Temple's bound for LiH₅⁷⁺ as a piece of the square lattice

Nuclei 1–6, of charges 3, 1, 1, 1, 1, 1, are fixed in the xy plane at (0,0), (0,1), (1,1), (2,1), (3,1) and (4,1), in units of 0.6. An electron in ℝ³, at distances r₁, …, r₆ from them, has H = −½Δ − 3/r₁ − 1/r₂ − … − 1/r₆ in atomic units. We enclose its ground energy E from a trial function's mean ⟨H⟩ and variance σ².

Bounds are rounded outwards (lower ones down, upper ones up), and gaps come from the printed numbers. Each basis's ⟨H⟩ and Eckart's numerator are rounded up, and ρ and Eckart's denominator down.

The point group is Cs, and no two sites are equivalent. The distances, which the sums use unrounded, are
site | to 1 | to 2 | to 3 | to 4 | to 5 | to 6 | others' charge/distance, summed | ⟨H⟩ in its 1s orbital
1 | 0 | 0.6 | 0.849 | 1.34 | 1.90 | 2.47 | 4.52 | −8.87
2 | 0.6 | 0 | 0.6 | 1.2 | 1.8 | 2.4 | 8.47 | −5.54
3 | 0.849 | 0.6 | 0 | 0.6 | 1.2 | 1.8 | 8.26 | −5.75
4 | 1.34 | 1.2 | 0.6 | 0 | 0.6 | 1.2 | 7.24 | −5.44
5 | 1.90 | 1.8 | 1.2 | 0.6 | 0 | 0.6 | 6.30 | −4.89
6 | 2.47 | 2.4 | 1.8 | 1.2 | 0.6 | 0 | 4.68 | −4.13

The ground state has no node, so the group leaves it unchanged, and all trial functions below are invariant too. If ρ is at most the next level of that symmetry, then ⟨(H−E)(H−ρ)⟩ ≥ 0, so E ≥ ⟨H⟩ − σ²/(ρ − ⟨H⟩) once ⟨H⟩ < ρ. Birman–Schwinger with N Sturmian shells on each of the 6 sites and a bounded tail certifies these floors under the first three such levels:
N | lowest | second | third | time
2 | −11.6 | −7.69 | −6.93 | 40 ms
4 | −9.79 | −6.70 | −5.38 | 80 ms
6 | −9.42 | −6.55 | −5.17 | 0.2 s
8 | −9.32 | −6.51 | −5.12 | 0.8 s
10 | −9.275 | −6.489 | −5.094 | 4.1 s
So take ρ = −6.49.

As a first trial function u, add up
2e^(−r₁²) + 10e^(−8r₁²);
−e^(−r₂²) + 3e^(−8r₂²);
3e^(−r₃²) + 2e^(−8r₃²);
−2e^(−r₄²) + e^(−8r₄²);
e^(−r₅²).
With T = −½Δ and V = T − H, normalized u has ⟨T⟩ = 4.20, ⟨V⟩ = 13.03, ‖Tu‖² = 57.9, 2⟨Tu,Vu⟩ = 179.9 and ⟨V²⟩ = 227.0. So ⟨H⟩ is in [−8.83, −8.82] and σ² = ‖Hu‖² − ⟨H⟩² ≈ 57.9 − 179.9 + 227.0 − 77.9, from unrounded integrals, is at most 27.2, which gives E ≥ −8.83 − 27.2/2.33 ≥ −20.6.

Now give each site Gaussians with exponents 0.2×2.5ʲ, j = 0–31 for s, 1–10 for p, 1–6 for d and 2–4 for f, and keep their combinations of that symmetry; the interval integrals take 22 s. Temple uses the Ritz vector, and Lehmann's bound is Temple's maximized over the basis, which grows in j or in angular momentum, whichever gives the smaller σ². The split is the percentage of σ² within 0.04 of a site, from 0.04 to 0.4, and beyond 0.4 (uncertified).
basis | size | ⟨H⟩ | σ² ≤ | split | Temple | Lehmann | its gap/(−E)
s, j≤3 | 24 | −8.775 | 19.6 | 37/53/10 | −17.36 | −12.60 | 41%
s, j≤6 | 42 | −9.162 | 14.9 | 83/15/2 | −14.74 | −10.85 | 18%
s, j≤10 | 66 | −9.174 | 3.51 | 80/13/7 | −10.49 | −9.88 | 7.7%
s, j≤15 | 96 | −9.174 | 0.972 | 31/43/26 | −9.54 | −9.52 | 3.7%
sp, j≤15 | 216 | −9.2278 | 0.319 | 93/4/3 | −9.345 | −9.301 | 0.79%
sp, j≤20 | 246 | −9.2278 | 0.0541 | 56/27/17 | −9.248 | −9.247 | 0.21%
sp, j≤25 | 276 | −9.22788 | 0.0273 | 13/53/34 | −9.2379 | −9.2371 | 0.10%
spd, j≤25 | 384 | −9.22856 | 0.00413 | 75/14/11 | −9.2301 | −9.2300 | 0.016%
spd, j≤31 | 420 | −9.228561 | 0.00129 | 21/44/35 | −9.22904 | −9.22896 | 0.0043%
spdf, j≤31 | 492 | −9.228573 | 0.000524 | 41/36/23 | −9.22877 | −9.22875 | 0.0019%
In the last row Temple's bound is 0.000524/2.74 ≈ 0.00019 under ⟨H⟩, and beats the Sturmian floor −9.275.

Raising the top exponent from 186265 to 1.8×10⁷ divides σ² by 5.9 and lifts Temple's bound by 0.097, while the unrounded ⟨H⟩ moves by 6×10⁻⁸. A missing cusp costs variance in proportion to (charge × ψ)² at the site. The best ψ has |ψ| = 2.8 at {1}, |ψ| = 0.92 at {2}, |ψ| = 0.64 at {3}, |ψ| = 0.22 at {4}, |ψ| = 0.055 at {5} and |ψ| = 0.010 at {6}, which, counting every site, predicts shares of 98%, 1%, 1%, <1%, <1% and <1%; within 0.04 of the sites, the row sp, j≤15 has 98%, 1%, 1%, <1%, <1% and <1%. In the row s, j≤6, Lehmann's vector cuts Temple's error, measured from −9.228573, 3.4-fold although only 34% of it is the wanted state; 65% is the last row's second Ritz state, at −6.47.

Leaving out some of the 492 functions moves the two unrounded bounds as follows:
left out | ⟨H⟩ rises by | Lehmann falls by
j>10 | 5.6×10⁻⁵ | 0.27
exponents up to 0.5 | 3.7×10⁻⁵ | 0.00014
p | 0.0010 | 0.020
d | 0.00033 | 0.0046
f | 1.2×10⁻⁵ | 0.00021
those on {1} | 0.29 | 0.20
those on {2} | 0.0045 | 0.17
those on {3} | 0.0022 | 0.012
those on {4} | 0.00023 | 0.00083
those on {5} | 1.6×10⁻⁵ | 0.00012
those on {6} | 6.6×10⁻⁷ | 1.6×10⁻⁵

With ρ = −7.69 from N = 2, Temple's last gap would be 0.00034 in place of 0.00019. Lehmann's method with two levels under ρ = −5.1 gives E ≥ −9.22870. Its floor for the second level of this symmetry, with the second Ritz value, puts that level in [−6.46958, −6.46946], which is [2.75899, 2.75924] above E. By Eckart's inequality, at most (⟨H⟩ − E)/(ρ − E) ≤ 0.00013/2.73 ≤ 4.8×10⁻⁵ of the last Ritz vector's squared norm lies outside the true state. Altogether −9.2287 ≤ E ≤ −9.228573.